Young-diagram inequalities for the SU(4) comb with two-site teeth

For each n ∈ ℤ, the sites aₙ, bₙ and cₙ have four states (colours), P swaps two sites, and

H = Σₙ [P(aₙ, aₙ₊₁) + P(aₙ, bₙ) − 2 P(bₙ, cₙ)].

Bound the ground-state energy per cell, e, in exact rationals.

Bounds and percentage ranges are rounded outwards (lower ends down, upper ends up), but a fraction's decimal after ≈ is rounded to the nearest. The gap and percentages come from the printed bounds.

Averaged over n, let x = ⟨P(aₙ, aₙ₊₁)⟩, y = ⟨P(aₙ, bₙ)⟩ and z = ⟨P(bₙ, cₙ)⟩, so that e = x + y − 2z. A block here is two groups of sites, with one coupling inside each and one between them. The sum P(A) of all swaps in a group equals Σ(column − row) over the boxes of its Young diagram, which has at most four rows and is written by row lengths. The swaps across are P(A; B) = P(A ∪ B) − P(A) − P(B), and α⊗β → γ gives the diagrams of A, B and A ∪ B. A block's lowest level, averaged over its images under the lattice's symmetries, is a linear inequality on the means, and a linear program combines these.

Single bonds give x ≥ −1, y ≥ −1 and z ≤ 1, so e ≥ −1 − 1 − 2 = −4. Such blocks of three, four, five or six gain nothing in x, y and z alone.

Bring in the uncoupled p = ⟨P(aₙ, bₙ₊₁) + P(bₙ, aₙ₊₁)⟩/2, which must cancel in the end:
- 2P(b₁, a₂; a₁) − P(b₁, a₂) is least for [11]⊗[1] → [111], at 2(−3 + 1) − (−1) = −3, tied with [2]⊗[1] → [21], so 2x + 2y − p ≥ −3.
- P(a₁, b₁, b₂, a₃; a₂) is least for [211]⊗[1] → [2111], at −5 + 2 = −3, so 2x + y + p ≥ −3.
Then e = (1/4)(2x + 2y − p) + (1/4)(2x + y + p) + (1/4)y − 2z ≥ −3/4 − 3/4 − 1/4 − 2 = −15/4 = −3.75. An optimal point is x = −3/4, y = −1, z = 1, p = −1/2.

Bring in the uncoupled q = ⟨P(aₙ, aₙ₊₂)⟩, which must cancel in the end:
- 3P(a₁, b₂, a₃; a₂) − P(a₁, b₂, a₃) is least for [111]⊗[1] → [1111], at 3(−6 + 3) − (−3) = −6, tied with [21]⊗[1] → [211] and [3]⊗[1] → [31], so 6x + 3y − 2p − q ≥ −6.
- 2P(b₁, b₂, a₃; a₁, a₂) − P(a₁, a₂) is least for [111]⊗[2] → [2111], at 2(−5 + 3 − 1) − 1 = −7, tied with [21]⊗[11] → [2111] and [21]⊗[2] → [221], so x + 4y + 4p + 2q ≥ −7.
Then e = (2/13)(6x + 3y − 2p − q) + (1/13)(x + 4y + 4p + 2q) + (3/13)y − 2z ≥ −12/13 − 7/13 − 3/13 − 2 = −48/13 ≈ −3.6923. An optimal point is x = −9/13, y = −1, z = 1, p = −8/13, q = 1/13.

All two-group blocks of up to six among seven consecutive sites (ordered a₁, b₁, c₁, a₂, …), with 15 unknowns, stay at −48/13. The uncoupled p and q were picked with hindsight, by trying subsets of the means in this program's certificate.

From above, take products of antisymmetrized blocks. A swap is −1 inside one, and between blocks its mean is the chance of equal colours. Periods of 1, 2, 3 and 4 cells were searched.
- Single sites, repeated every two cells: give colour 1 to a₁, b₂, c₂ and colour 2 to b₁, c₁, a₂. Then x = 0, y = 0 and z = 1, so e ≤ −2.
- Pairs, repeated every four cells: antisymmetrize a₂a₃ in colours {1, 2} and a₄a₅ in colours {3, 4}; give colour 1 to b₁, c₁, b₄, c₄ and colour 3 to b₂, c₂, b₃, c₃. Then x = (2×0 − 2×1)/4 = −1/2, y = 0 and z = 1, so e ≤ −5/2 = −2.5.
- Up to four sites: nothing lower was found.

Numerically, weighted clusters of 8 sites certify e ≥ −3.395 (0.7 s for the best cluster tried), and a matrix-product state of bond dimension 32 certifies e ≤ −3.142 (8 s). The gap between the rational bounds −48/13 and −5/2 is 1.19, about 38% of |e| ≈ 3.142. By the numerical bounds, the rational lower bound's own error is 24 to 47% of that gap.

The matrix-product state has x = −0.5738, y = −0.6527, z = 0.9581, p = −0.1139 and q = 0.1868 (uncertified). Its excess over −48/13, which includes its own error, is the sum of each inequality's slack times its multiplier:

inequality | slack | multiplier | product
6x + 3y − 2p − q ≥ −6 | 0.6401 | 2/13 | 0.0985
x + 4y + 4p + 2q ≥ −7 | 3.7334 | 1/13 | 0.2872
y ≥ −1 | 0.3473 | 3/13 | 0.0801
z ≤ 1 | 0.0419 | 2 | 0.0838

These products, from the rounded means, add up to 0.5496.